Rabi-coupled bosons on the honeycomb lattice at filling 1

Each site of the infinite honeycomb lattice holds any number of bosons a and b, with n = n_a + n_b. A site has 3 neighbours.
H = −Σ_⟨ij⟩ K_ij + Σ u_i, with K_ij = a_i†a_j + b_i†b_j + h.c. and u = 15n_a(n_a − 1) + 15n_b(n_b − 1) + 60n_a n_b − 3(a†b + b†a).
Bound e, the lowest energy per site at mean density ⟨n⟩ = 1.

Bounds and percentage ranges are rounded outwards (lower ends down, upper ends up). Gaps and other percentages come from the printed numbers.

Anderson's bound writes H as a sum of overlapping cluster Hamiltonians h, each at least its lowest level. Single bonds need no chemical potential here. Each h conserves N = Σ n, so small N can be diagonalized (levels at or near the minimum are rounded down, to certified floors). For the tail of large N, h is bounded by a sum of one-site floors, since ±K_ij ≤ n_i + n_j, and minimizing over the composition, with a†b + b†a ≤ n, gives u ≥ 15n² − 18n.
A bond has h = −K₁₂ + (1/3)(u₁ + u₂). On |b, b⟩, |a, b⟩, |a, a⟩, |b², 0⟩, |ab, 0⟩, |a², 0⟩ (symmetrized) it is [0, −√2, 0, −2, 0, 0; −√2, 0, −√2, 0, −2, 0; 0, −√2, 0, 0, 0, −2; −2, 0, 0, 10, −√2, 0; 0, −2, 0, −√2, 20, −√2; 0, 0, −2, 0, −√2, 10]. For N = 0…2 the lowest levels are 0, −2, −2.2873. For whole n the floor is 5n² − 7n ≥ 8n − 10 on each end, so h ≥ 8N − 20, which is at least 4 from N = 3 on. So e ≥ 3/2 × (−2.2873) ≥ −3.431.

For the star of bonds around a site, let h be 0.89u − 13.33n at the centre, plus the mean of 0.11u − 1.24n − 1.5K over its 3 neighbours. For N = 0…9 the lowest levels are 0, −16.048, −16.692, −17.262, −17.7469, −17.137, −16.417, −15.579, −13.957, −12.204. For whole n the floor is 13.35n² − 30.85n ≥ 2n − 19.5 on the centre and 0.55n² − (118/75)n ≥ 2n − 5.77 on each of 3 tips, so h ≥ 2N − 36.81, which is at least −16.81 from N = 10 on. The stars add up to H with u replaced by u − 14.57n, so e ≥ 14.57 − 17.7469 ≥ −3.177.

Trial states bound e from above. The best Gutzwiller product of one-site states that was found has n = 1. On-site energy −3 and hopping 0 give e ≤ −3.000. Products of clusters of 2 sites, holding 1/3 of the bonds, give −3.048. Those of 3 sites, holding 4/9 of the bonds, give −3.064. A pair gas starts from n = 1 everywhere, each site in its lowest state, with energy −3. Exciting a bond to the normalized first-order correction to its two sites costs Δ = 38.39, with matrix element τ = 1.934. Let ψ be the square root of a distribution that excites disjoint bonds with weight y² each, y = 0.05. As ψ ≥ 0 and no off-diagonal element of H is positive, other hops can be dropped, and a bond that is excited with probability w adds at most w(Δ − 2τ/y). The monomer–dimer recursion gives w ≥ 0.002469. With 3/2 bonds per site that adds at most −0.144, so e ≤ −3.144.

In the table, a cluster's bonds first have equal weights within a class, each with its share of its ends. Then each u, n and bond gets its own weight. The chemical potential is optimized for every entry. Sectors up to the listed N are certified one by one, on symmetric states, which hold the lowest level by Perron–Frobenius. A double star is a bond and every bond that touches it. An asterisk means that the tail's floor is reached, so a higher N could do better. Gaps from the reweighted bounds to −3.144 are relative to T = 0.287, the size of the retained hopping energy in the pair gas.
clusters | sites | N ≤ | states in the largest sector | e ≥ (equal) | e ≥ (reweighted) | gap | seconds
bonds | 2 | 18 | 670 | −3.431 | −3.431 | 100% | 0.3
pairs of adjacent bonds | 3 | 6 | 246 | −3.294 | −3.252 | 38% | 0.3
stars | 4 | 8 | 1324 | −3.225 | −3.177 | 11% | 0.7
double stars | 6 | 13 | 361760 | −3.208 | −3.162* | 6.3% | 810
hexagons | 6 | 11 | 59908 | −3.220 | −3.220 | 26% | 8

For the double stars, leaving the weights of n, of u or of the bonds unoptimized gives −3.182, −3.203 or −3.179. With all weights free, also making equivalent sites agree on every P(n) up to n = 4 gives −3.161. Thus −3.161 ≤ e ≤ −3.144, and the Gutzwiller bound is too high by 50% to 57% of T.

With the hopping scaled by s, using reweighted stars (the Gutzwiller bound stays at −3):
s | e ≥
1/4 | −3.010
1/2 | −3.042
3/4 | −3.097
5/4 | −3.286
3/2 | −3.426
2 | −3.805
As e is concave in s, the true hopping energy at s = 1 is at least (−3.426 + 3.144)/0.5 = −0.564 and at most (−3.144 + 3.042)/0.5 = −0.204.